A sum of squares for a multi-spin Ising model in a transverse field on a graph of eight sites and nine bonds

Each site has a spin ½ with Pauli matrices X, Y, Z, and a string is a product of these. Enclose the lowest eigenvalue E₀ of
  (a) H = 3Z₂Z₃Z₄Z₅ + 3Z₄Z₅Z₆Z₇ − 4X₁ − 4X₂ − 4X₃ − 4X₄ − 4X₅ − 4X₆ − 4X₇ − 4X₈
  (b) H = −4Z₂Z₃Z₄Z₅ − 4Z₄Z₅Z₆Z₇ − X₁ − 2X₂ − 4X₃ − X₄ − X₅ − 4X₆ − 2X₇ − X₈
  (c) H = −Z₂Z₃Z₄Z₅ − Z₄Z₅Z₆Z₇ − X₁ − X₂ − X₃ − X₄ − X₅ − X₆ − X₇ − X₈

Bounds are rounded outwards (lower ones down, upper ones up). Unless stated otherwise, percentages come from the rounded numbers as printed.

(a) Giving each term its own lowest eigenvalue, E₀ ≥ −38. The aim is to write the energy as a constant plus squares A†A, whose means cannot be negative. H is unchanged by the site permutation (1 8)(2 7)(3 6)(4 5). Average the ground state over the group that this generates, and write ≃ between operators that then have equal means. Then H ≃ 6Z₂Z₃Z₄Z₅ − 8X₁ − 8X₂ − 8X₃ − 8X₄. In A†A, two strings with real coefficients leave a cross term only if they commute, and a relative factor i reverses that. Take
  A₁ = 12 + 3Z₂Z₃Z₄Z₅ − 4X₂ − 4X₃ − 4X₅
    A₁² = 201 + 72Z₂Z₃Z₄Z₅ − 96X₂ − 96X₃ − 96X₅ + 32X₂X₃ + 32X₂X₅ + 32X₃X₅ ≃ 201 + 72Z₂Z₃Z₄Z₅ − 96X₂ − 96X₃ − 96X₄ + 32X₂X₃ + 32X₂X₅ + 32X₃X₅
Let W = A₁², and compare it with the energy term by term:
operator | coefficient in W | in 12H
Z₂Z₃Z₄Z₅ | 72 | 72
X₁ | 0 | −96
X₂ | −96 | −96
X₃ | −96 | −96
X₄ | −96 | −96
X₂X₃ | 32 | 0
X₂X₅ | 32 | 0
X₃X₅ | 32 | 0
1 | 201 | 0
So 12H ≃ W − 201 − 96X₁ − 32X₂X₃ − 32X₂X₅ − 32X₃X₅. As ⟨W⟩ ≥ 0 and no string's mean exceeds 1 in size, E₀ ≥ (−201 − 96 − 32 − 32 − 32)/12 = −131/4 = −32.75.

For an upper bound, start from the state with X₁ = X₂ = X₃ = X₄ = X₅ = X₆ = X₇ = X₈ = 1. With c = cos θ and s = sin θ, U = exp(iθG/2) has U†PU = cP + i·sPG if P anticommutes with G. Apply U in turn for
  G = Z₂Z₃Y₄Z₅, c₁ = 40/41, s₁ = −9/41
  G = Z₄Z₅Y₆Z₇, c₂ = 40/41, s₂ = −9/41
Only products of the fixed strings have nonzero means in the starting state, so ⟨Z₂Z₃Z₄Z₅⟩ = s₁ = −9/41, ⟨Z₄Z₅Z₆Z₇⟩ = s₂ = −9/41, ⟨X₁⟩ = ⟨X₈⟩ = 1, ⟨X₂⟩ = ⟨X₃⟩ = c₁ = 40/41, ⟨X₄⟩ = ⟨X₅⟩ = c₁c₂ = 1600/1681, ⟨X₆⟩ = ⟨X₇⟩ = c₂ = 40/41. This gives ⟨H⟩ = 3·(−9/41) + 3·(−9/41) − 4 − 4·(40/41) − 4·(40/41) − 4·(1600/1681) − 4·(1600/1681) − 4·(40/41) − 4·(40/41) − 4 ≤ −32.5413.

Hence −32.75 ≤ E₀ ≤ −32.5413, a gap of 0.64% of the trial energy's depth below the spectrum's mean (at 0). Numerically (uncertified) E₀ ≈ −32.5623, so the lower bound has 90% of the slack.

(b) Term by term, E₀ ≥ −24. Average as before. Then H ≃ −8Z₂Z₃Z₄Z₅ − 2X₁ − 4X₂ − 8X₃ − 2X₄. Take
  A₁ = X₄ − X₇
    A₁² = 2 − 2X₄X₇ ≃ 2 − 2X₂X₅
  A₂ = 8 − 4Z₂Z₃Z₄Z₅ − 2X₂ − 4X₃ − X₅
    A₂² = 101 − 64Z₂Z₃Z₄Z₅ − 32X₂ − 64X₃ − 16X₅ + 16X₂X₃ + 4X₂X₅ + 8X₃X₅ ≃ 101 − 64Z₂Z₃Z₄Z₅ − 32X₂ − 64X₃ − 16X₄ + 16X₂X₃ + 4X₂X₅ + 8X₃X₅
Let W = 2A₁² + A₂²:
operator | in W | in 8H
Z₂Z₃Z₄Z₅ | −64 | −64
X₁ | 0 | −16
X₂ | −32 | −32
X₃ | −64 | −64
X₄ | −16 | −16
X₂X₅ | 2·(−2) + 4 = 0 | 0
X₂X₃ | 16 | 0
X₃X₅ | 8 | 0
1 | 2·2 + 101 = 105 | 0
So 8H ≃ W − 105 − 16X₁ − 16X₂X₃ − 8X₃X₅. Thus E₀ ≥ (−105 − 16 − 16 − 8)/8 = −145/8 = −18.125.

For an upper bound, start from the state with X₁ = X₂ = X₃ = X₄ = X₅ = X₆ = X₇ = X₈ = 1. Apply U in turn for
  G = Z₄Z₅Z₆Y₇, c₁ = 15/17, s₁ = 8/17
  G = Z₂Y₃Z₄Z₅, c₂ = 15/17, s₂ = 8/17
Then ⟨Z₂Z₃Z₄Z₅⟩ = s₂ = 8/17, ⟨Z₄Z₅Z₆Z₇⟩ = s₁ = 8/17, ⟨X₁⟩ = ⟨X₈⟩ = 1, ⟨X₂⟩ = ⟨X₃⟩ = c₂ = 15/17, ⟨X₄⟩ = ⟨X₅⟩ = c₁c₂ = 225/289, ⟨X₆⟩ = ⟨X₇⟩ = c₁ = 15/17. This gives ⟨H⟩ = −4·(8/17) − 4·(8/17) − 1 − 2·(15/17) − 4·(15/17) − 225/289 − 225/289 − 4·(15/17) − 2·(15/17) − 1 = −5176/289 ≤ −17.9100.

Hence −18.125 ≤ E₀ ≤ −17.9100, a gap of 1.2% of the trial energy's depth below the spectrum's mean (at 0). Numerically E₀ ≈ −17.9181, so the lower bound has 96% of the slack. Of the unrounded lower bound's slack in the ground state, in shares rounded to add up, the squares in turn hold 27%, 19%, and the leftover terms 54%.

(c) Term by term, E₀ ≥ −10. Average as before. Then H ≃ −2Z₂Z₃Z₄Z₅ − 2X₁ − 2X₂ − 2X₃ − 2X₄. Take
  A₁ = 3Z₂Z₃Z₄Z₅ − 3iZ₂Z₃Y₄Z₅ − Z₂Z₃Z₆Z₇
    A₁†A₁ = 19 − 18X₄ − 6Z₄Z₅Z₆Z₇ ≃ 19 − 18X₄ − 6Z₂Z₃Z₄Z₅
  A₂ = 6 − 2Z₂Z₃Z₄Z₅ − 3X₂ − 3X₃
    A₂² = 58 − 24Z₂Z₃Z₄Z₅ − 36X₂ − 36X₃ + 18X₂X₃
Let W = 2A₁†A₁ + A₂²:
operator | in W | in 18H
Z₂Z₃Z₄Z₅ | 2·(−6) − 24 = −36 | −36
X₁ | 0 | −36
X₂ | −36 | −36
X₃ | −36 | −36
X₄ | 2·(−18) = −36 | −36
X₂X₃ | 18 | 0
1 | 2·19 + 58 = 96 | 0
So 18H ≃ W − 96 − 36X₁ − 18X₂X₃. Thus E₀ ≥ (−96 − 36 − 18)/18 = −25/3 ≥ −8.3334.

For an upper bound, start from the state with X₁ = X₂ = X₃ = X₄ = X₅ = X₆ = X₇ = X₈ = 1. Apply U in turn for
  G = Z₄Z₅Z₆Y₇, c₁ = 24/25, s₁ = 7/25
  G = Z₂Y₃Z₄Z₅, c₂ = 24/25, s₂ = 7/25
Then ⟨Z₂Z₃Z₄Z₅⟩ = s₂ = 7/25, ⟨Z₄Z₅Z₆Z₇⟩ = s₁ = 7/25, ⟨X₁⟩ = ⟨X₈⟩ = 1, ⟨X₂⟩ = ⟨X₃⟩ = c₂ = 24/25, ⟨X₄⟩ = ⟨X₅⟩ = c₁c₂ = 576/625, ⟨X₆⟩ = ⟨X₇⟩ = c₁ = 24/25. This gives ⟨H⟩ = −7/25 − 7/25 − 1 − 24/25 − 24/25 − 576/625 − 576/625 − 24/25 − 24/25 − 1 = −8.2432.

Hence −8.3334 ≤ E₀ ≤ −8.2432, a gap of 1.1% of the trial energy's depth below the spectrum's mean (at 0). Numerically E₀ ≈ −8.2498, so the lower bound has 93% of the slack. The squares hold 79%, 21%, and the leftover terms 0%.